Ground-state energy of soft matter in 7 dimensions with the Hertzian repulsion max(0, 1 − r/1.6)^(5/2)

Identical classical particles lie in 7 dimensions at mean density 1, with the pair energy v(r) = max(0, 1 − r/1.6)^(5/2). They may coincide. Bound e₀, the infimum of the energy per particle e over all periodic configurations, with any cell and any number of particles in it.

Bounds are rounded outwards (lower ones down, upper ones up). Unless stated otherwise, gaps come from the printed bounds.

Poisson summation gives, for any smooth and rapidly falling radial h,
e = [ĥ(0) − h(0)]/2 + ½ Σ n (v − h)(r) + ½ Σ m ĥ(k),
where n is the mean number of partners at distance r, m ≥ 0 is the Bragg intensity at |k| > 0 (1 for each reciprocal vector of a lattice), and transforms use exp(−2πik·x). The first term is Cohn and Kumar's bound if h ≤ v and ĥ ≥ 0. Numerically v̂(0) = 1.8745, and v̂ dips to −0.0012 at k = 1.21, so h = v isn't allowed. The E₇* crystal has its first Bragg shell at 1.346, and putting that at the dip would take (1.346/1.21)⁷ = 2.1 particles per site.

The best trial crystal from a wider scan, and four of its rivals, with each pair on a site costing v(0) = 1. Both v and e use the unrounded r, and e covers all shells, with the tail bounded.
crystal | per site | first three r (n) on other sites | v(r) | e, at most
D₇* | 1 | 1.104 (14), 1.461 (128), 1.561 (84) | 0.0535, 0.00224, 9.03×10⁻⁵ | 0.5217
E₇* | 1 | 1.287 (56), 1.486 (126), 1.966 (576) | 0.0169, 0.00136, 0 | 0.560
A₇* | 1 | 1.085 (16), 1.421 (56), 1.589 (112) | 0.0587, 0.00419, 4.31×10⁻⁶ | 0.588
D₇⁺ | 2 | 1.461 (128), 1.561 (168), 2.138 (896) | 0.00224, 9.03×10⁻⁵, 0 | 0.652
E₇ | 2 | 1.486 (252), 2.102 (1512), 2.574 (4144) | 0.00136, 0, 0 | 0.671

A certificate of degree 3. With x = 0.8πr² and y = πk²/0.8, the transform takes x, x², x³ times e⁻ˣ to 3.5 − y, 15.75 − 9y + y², 86.625 − 74.25y + 16.5y² − y³ times 0.8^(−7/2) e⁻ʸ. So
h = (0.659 + 0.076x + 0.0541x² − 0.0141x³) e⁻ˣ has
ĥ = 0.8^(−7/2) (0.5556625 + 0.484025y − 0.17855y² + 0.0141y³) e⁻ʸ.
Interval arithmetic proves h ≤ v and ĥ ≥ 0. It's nearly tight at r = 0.61 (v = 0.3012, h = 0.3006), r = 1.51 (v = 0.0007504, h = 0.0007066) and k = 1.35 (ĥ = 7.3×10⁻⁵). With ĥ(0) = 1.2134 it gives e₀ ≥ 0.27.

Higher degrees, verified in the same way, with the best of five widths. Gaps are relative to the correlation energy, 0.4156, by which the upper bound undercuts the 0.9373 of uncorrelated particles. The shells (uncertified) are the first with a weight over 0.001 in the relaxed optimum, the cheapest n, m ≥ 0 that obey Poisson's formula to that degree. No configuration need have them.
degree | x/πr² | r (n) | k (m) | lower bound | gap | seconds (for that width)
3 | 0.8 | 0.608 (1.1), 1.509 (326) | 1.352 (187) | 0.291 | 56% | 0.05
7 | 1 | 0.525 (1.6), 1.504 (282), 2.236 (3394) | 1.238 (110), 1.907 (1056) | 0.420 | 24% | 0.07
15 | 1 | 0.534 (1.64), 1.492 (257), 2.105 (1485) | 1.23 (103), 1.85 (735) | 0.4490 | 17% | 0.1
27 | 1 | 0.536 (1.65), 1.491 (256), 2.095 (1376) | 1.229 (102), 1.846 (714) | 0.4508 | 17% | 0.2
41 | 1.5 | 0.536 (1.64), 1.491 (256), 2.094 (1372) | 1.229 (102), 1.845 (714) | 0.4508 | 17% | 0.5
So 0.4508 ≤ e₀ ≤ 0.5217.

The gap, from unrounded values, shell by shell in the best trial state:
shell | n or m | share of gap
r = 1.104 | 14 | 41.7%
r = 1.461 | 128 | 4.2%
r = 1.561 | 84 | 13.5%
k = 1.281 | 84 | 14.1%
k = 1.811 | 574 | 1.7%
k = 2.219 | 1288 | 2.8%
Farther shells supply 22.0%.

The last h also proves e₀ ≥ 0.8091ρ − 0.3583 at every density ρ.